Density-matrix bounds for nitrous acid (HONO) as it twists about N–O1, (6e, 6o)

The model geometry is planar Cs, with these bond lengths in Å: N–O1 1.34; N–O2 1.18; O1–H 0.98. Angles: O2–N–O1 114°, H–O1–N 106°. Dihedral: H–O1–N–O2 0°. From there the two halves turn rigidly about N–O1, until the dihedral H–O1–N–O2 is θ = 0°, 30°, 60°, 90°, 120°, 150° and 180°. At each point H is the Coulomb Hamiltonian of 6 electrons in the 6 natural orbitals of a singlet CASSCF/cc-pVDZ solution, with 9 inner orbitals kept full. This finite model is defined by its integrals in double precision, and its lower bounds say nothing about the continuum.

Orbitals at 0° (main atomic weights):
1: σ(N–O2); O2 2p 42%, N 2p 40%
2: σ(N–O1); O1 2p 46%, N 2p 36%
3: π(N–O2); O2 2p 61%, N 2p 37%
4: π*(N–O2); N 2p 55%, O2 2p 37%
5: σ*(N–O); N 2p 27%, N 2s 23%, O1 2p 22%
6: σ*(N–O); N 2p 50%, O2 2p 18%

E(θ) is H's lowest singlet eigenvalue, in millihartree (mEh) from −204.658 hartree. The correlation energy will mean its depth below the restricted Hartree–Fock solution of H that is reached from Φ, the closed-shell determinant of these orbitals with most weight in that state. How do the lower bounds hold up along this path, and do MP2 or coupled cluster fall below them?

Energy bounds are rounded outwards (lower ones down, upper ones up), and MP2, CCSD and CCSD(T) energies towards E. The bounds' gaps, and the percentages that follow, come from the printed numbers.

⟨H⟩ is linear in the one- and two-electron density matrices (the moments), so its minimum under conditions that every state obeys is a lower bound, here certified in interval arithmetic. The minimizing moments are called the optimum. With annihilators a, occupations n = a†a and their total N, ⟨B†B⟩ ≥ 0 for any linear combination B of monomials aa (D), a†a† (Q) or a†a (G). For aaa (T1) or a†aa (T2), the three-electron terms cancel in ⟨B†B + BB†⟩ ≥ 0. The moments are spin-invariant, and obey the sum rules ⟨X(N − 6)⟩ = ⟨XS_z⟩ = 0 for X = 1 or a†a.

Full CI gives the trial state Ψ, which is numerically exact, so the gaps below are the lower bounds' own slack.
θ | natural occupations | weight of Φ | correlation energy | E ≤
0° | 1.98 1.97 1.93 0.07 0.03 0.02 | 0.94 | 118 | −118.621
30° | 1.98 1.97 1.92 0.08 0.03 0.02 | 0.94 | 119 | −114.101
60° | 1.97 1.97 1.92 0.08 0.03 0.02 | 0.94 | 121 | −105.506
90° | 1.97 1.97 1.92 0.08 0.03 0.02 | 0.93 | 122 | −101.564
120° | 1.97 1.97 1.92 0.08 0.03 0.02 | 0.93 | 122 | −105.590
150° | 1.97 1.97 1.92 0.08 0.03 0.02 | 0.94 | 120 | −112.816
180° | 1.97 1.97 1.92 0.08 0.03 0.02 | 0.94 | 119 | −116.222

Lower bounds, with each gap as a share of the correlation energy:
θ | DQ | DQG | DQG+T1 | DQG+T1+T2
0° | −445 (277%) | −124.05 (4.6%) | −120.385 (1.5%) | −118.939 (0.27%)
30° | −444 (277%) | −119.59 (4.6%) | −115.893 (1.5%) | −114.421 (0.27%)
60° | −442 (278%) | −111.15 (4.7%) | −107.360 (1.5%) | −105.833 (0.27%)
90° | −442 (279%) | −107.31 (4.7%) | −103.448 (1.5%) | −101.895 (0.27%)
120° | −444 (277%) | −111.28 (4.7%) | −107.435 (1.5%) | −105.918 (0.27%)
150° | −445 (277%) | −118.36 (4.6%) | −114.597 (1.5%) | −113.137 (0.27%)
180° | −446 (277%) | −121.69 (4.6%) | −117.976 (1.5%) | −116.541 (0.27%)
mean seconds | 0.07 | 0.1 | 0.3 | 1.7

Next is the DQG optimum, uncertified. An eigenvalue is the least value of a condition's mean square over B with coefficients of norm 1 (– if above −10⁻⁵).
θ | DQG gap | largest difference from Ψ's occupations | T1 eigenvalue | T2 eigenvalue | gap closed by T1
0° | 5.429 | 0.0068 | −0.0042 | −0.0062 | 68%
30° | 5.489 | 0.0069 | −0.0042 | −0.0062 | 67%
60° | 5.644 | 0.0074 | −0.0042 | −0.0062 | 67%
90° | 5.746 | 0.0077 | −0.0041 | −0.0062 | 67%
120° | 5.69 | 0.0076 | −0.0041 | −0.0062 | 68%
150° | 5.544 | 0.0072 | −0.0041 | −0.0062 | 68%
180° | 5.468 | 0.0070 | −0.0042 | −0.0062 | 68%

At 0°, Ψ has the leading weights |222000⟩ 0.939, |220200⟩ 0.028, |121110⟩ 0.0058 (digits are occupations of that point's natural orbitals, in order). The DQG optimum violates T1, for example on orbitals 1 [σ(N–O2)], 2 [σ(N–O1)] and 5, 6 [σ*(N–O)]. Take B₁ = a₅↓a₅↑a₂↑, B₂ = a₆↑a₅↓a₁↑ and B₃ = a₆↓a₆↑a₂↑ (braces are anticommutators).
rounded mean of | Ψ | DQG
{B₁†, B₁} = n₂↑n₅↑n₅↓ + (1−n₂↑)(1−n₅↑)(1−n₅↓) = 1 − n₂↑ − n₅↑ − n₅↓ + n₂↑n₅↑ + n₂↑n₅↓ + n₅↑n₅↓ | 0.0080 | 0.0091
{B₂†, B₂} = n₁↑n₅↓n₆↑ + (1−n₁↑)(1−n₅↓)(1−n₆↑) | 0.0073 | 0.0057
{B₃†, B₃} = n₂↑n₆↑n₆↓ + (1−n₂↑)(1−n₆↑)(1−n₆↓) | 0.0053 | 0.0032
{B₁†, B₂} = −[n₅↓ + (1−n₅↓)]a†₂↑a†₅↑a₆↑a₁↑ = −a†₂↑a†₅↑a₆↑a₁↑ | 0.0069 | 0.0075
{B₁†, B₃} = [n₂↑ + (1−n₂↑)]a†₅↑a†₅↓a₆↓a₆↑ = a†₅↑a†₅↓a₆↓a₆↑ | 0.0042 | 0.0049
{B₂†, B₃} = −[n₆↑ + (1−n₆↑)]a†₁↑a†₅↓a₆↓a₂↑ = −a†₁↑a†₅↓a₆↓a₂↑ | 0.0025 | 0.0013
For B = B₁ − B₂ − B₃, the last column gives ⟨B†B + BB†⟩ = 0.0091 + 0.0057 + 0.0032 − 2×0.0075 − 2×0.0049 + 2×0.0013 = −0.0042, against 0.0034 in Ψ. Alone, this 3×3 block gives E ≥ −123.81, closing 4.4% of the gap.

That optimum also violates T2, for example on orbitals 1 [σ(N–O2)], 3 [π(N–O2)], 4 [π*(N–O2)] and 5 [σ*(N–O)]. Take B₁ = a†₁↓a₃↓a₃↑ and B₂ = a†₅↑a₄↑a₃↑.
rounded mean of | Ψ | DQG
{B₁†, B₁} = (1−n₁↓)n₃↑n₃↓ + n₁↓(1−n₃↑)(1−n₃↓) = n₁↓ − n₁↓n₃↑ − n₁↓n₃↓ + n₃↑n₃↓ | 0.0360 | 0.0409
{B₂†, B₂} = n₃↑n₄↑(1−n₅↑) + (1−n₃↑)(1−n₄↑)n₅↑ | 0.0012 | −0.0001
{B₁†, B₂} = [n₃↑ + (1−n₃↑)]a†₃↓a†₅↑a₄↑a₁↓ = a†₃↓a†₅↑a₄↑a₁↓ | 0.0046 | 0.0076
The last column's −0.0001 for B₂ is already impossible, and the cross term makes it worse. For B = B₁ − 4B₂, ⟨B†B + BB†⟩ = 0.0409 − 16×0.0001 − 8×0.0076 = −0.0215, against 0.0184 in Ψ. Alone, this 2×2 block gives E ≥ −123.90, closing 2.8% of the gap.

At 90°, where the DQG gap is largest in mEh, Ψ has the leading weights |222000⟩ 0.934, |220200⟩ 0.032, |121101⟩ 0.0062. The DQG optimum violates T2, for example on orbitals 1 [σ(N–O2)], 2 [σ(N–O1)] and 6 [σ*(N–O)]. Take B₁ = a†₁↓a₆↑a₂↑ and B₂ = a†₂↓a₆↑a₂↑.
rounded mean of | Ψ | DQG
{B₁†, B₁} = (1−n₁↓)n₂↑n₆↑ + n₁↓(1−n₂↑)(1−n₆↑) = n₁↓ − n₁↓n₂↑ − n₁↓n₆↑ + n₂↑n₆↑ | 0.0107 | 0.0086
{B₂†, B₂} = n₂↑(1−n₂↓)n₆↑ + (1−n₂↑)n₂↓(1−n₆↑) | 0.0011 | 0.0005
{B₁†, B₂} = −[n₂↑n₆↑ − (1−n₂↑)(1−n₆↑)]a†₂↓a₁↓ = (1 − n₂↑ − n₆↑)a†₂↓a₁↓ | 0.0029 | 0.0039
In the last column the cross term's size exceeds the Cauchy–Schwarz limit √(0.0086×0.0005) = 0.0021. For B = B₁ − 2B₂, ⟨B†B + BB†⟩ = 0.0086 + 4×0.0005 − 4×0.0039 = −0.0050, against 0.0035 in Ψ. Alone, this 2×2 block gives E ≥ −107.23, closing 1.4% of the gap.

That optimum also violates T1, for example on orbitals 1 [σ(N–O2)] and 5, 6 [σ*(N–O)]. Take B₁ = a₅↓a₅↑a₁↑ and B₂ = a₆↑a₅↓a₁↑.
rounded mean of | Ψ | DQG
{B₁†, B₁} = n₁↑n₅↑n₅↓ + (1−n₁↑)(1−n₅↑)(1−n₅↓) = 1 − n₁↑ − n₅↑ − n₅↓ + n₁↑n₅↑ + n₁↑n₅↓ + n₅↑n₅↓ | 0.0110 | 0.0092
{B₂†, B₂} = n₁↑n₅↓n₆↑ + (1−n₁↑)(1−n₅↓)(1−n₆↑) | 0.0068 | 0.0051
{B₁†, B₂} = −[n₁↑n₅↓ − (1−n₁↑)(1−n₅↓)]a†₅↑a₆↑ = (1 − n₁↑ − n₅↓)a†₅↑a₆↑ | −0.0080 | −0.0079
In the last column the cross term's size exceeds the Cauchy–Schwarz limit √(0.0092×0.0051) = 0.0068. For B = B₁ + B₂, ⟨B†B + BB†⟩ = 0.0092 + 0.0051 − 2×0.0079 = −0.0015, against 0.0018 in Ψ. Alone, this 2×2 block gives E ≥ −107.27, closing 0.7% of the gap.

At 180°, Ψ has the leading weights |222000⟩ 0.937, |220200⟩ 0.030, |121101⟩ 0.0066. The DQG optimum violates T1, for example on orbitals 1 [σ(N–O2)] and 5, 6 [σ*(N–O)]. Take B₁ = a₅↓a₅↑a₁↑ and B₂ = a₆↑a₅↓a₁↑.
rounded mean of | Ψ | DQG
{B₁†, B₁} = n₁↑n₅↑n₅↓ + (1−n₁↑)(1−n₅↑)(1−n₅↓) = 1 − n₁↑ − n₅↑ − n₅↓ + n₁↑n₅↑ + n₁↑n₅↓ + n₅↑n₅↓ | 0.0114 | 0.0095
{B₂†, B₂} = n₁↑n₅↓n₆↑ + (1−n₁↑)(1−n₅↓)(1−n₆↑) | 0.0069 | 0.0049
{B₁†, B₂} = −[n₁↑n₅↓ − (1−n₁↑)(1−n₅↓)]a†₅↑a₆↑ = (1 − n₁↑ − n₅↓)a†₅↑a₆↑ | 0.0083 | 0.0080
In the last column the cross term's size exceeds the Cauchy–Schwarz limit √(0.0095×0.0049) = 0.0068. For B = B₁ − B₂, ⟨B†B + BB†⟩ = 0.0095 + 0.0049 − 2×0.0080 = −0.0016, against 0.0017 in Ψ. Alone, this 2×2 block gives E ≥ −121.63, closing 1.1% of the gap.

MP2, CCSD (iterated from the CISD amplitudes) and CCSD(T) are floating-point values for the same H, on the restricted Hartree–Fock solution that Φ relaxes to.
θ | HOMO–LUMO gap (hartree) | MP2 | CCSD | CCSD(T)
0° | 0.84 | −97.4 | −117.68 | −118.12
30° | 0.83 | −92.8 | −113.17 | −113.58
60° | 0.82 | −83.9 | −104.59 | −104.96
90° | 0.82 | −79.8 | −100.68 | −101.01
120° | 0.82 | −83.8 | −104.72 | −105.04
150° | 0.83 | −91.2 | −111.95 | −112.29
180° | 0.83 | −94.6 | −115.35 | −115.70
All the values shown lie above the upper bounds, and so above E.

One point's lower bound and another's upper bound enclose E(90°) − E(0°), which the trial energies put at 17.057.
conditions | at least | at most | width over that
DQG | −107.31 − (−118.621) = 11.311 | −101.564 − (−124.05) = 22.486 | 66%
DQG+T1 | −103.448 − (−118.621) = 15.173 | −101.564 − (−120.385) = 18.821 | 21%
DQG+T1+T2 | −101.895 − (−118.621) = 16.726 | −101.564 − (−118.939) = 17.375 | 3.8%
DQG+T1 proves that 0° is the lowest of these points in this orbital space, whereas DQG cannot rule out 30° or 180°.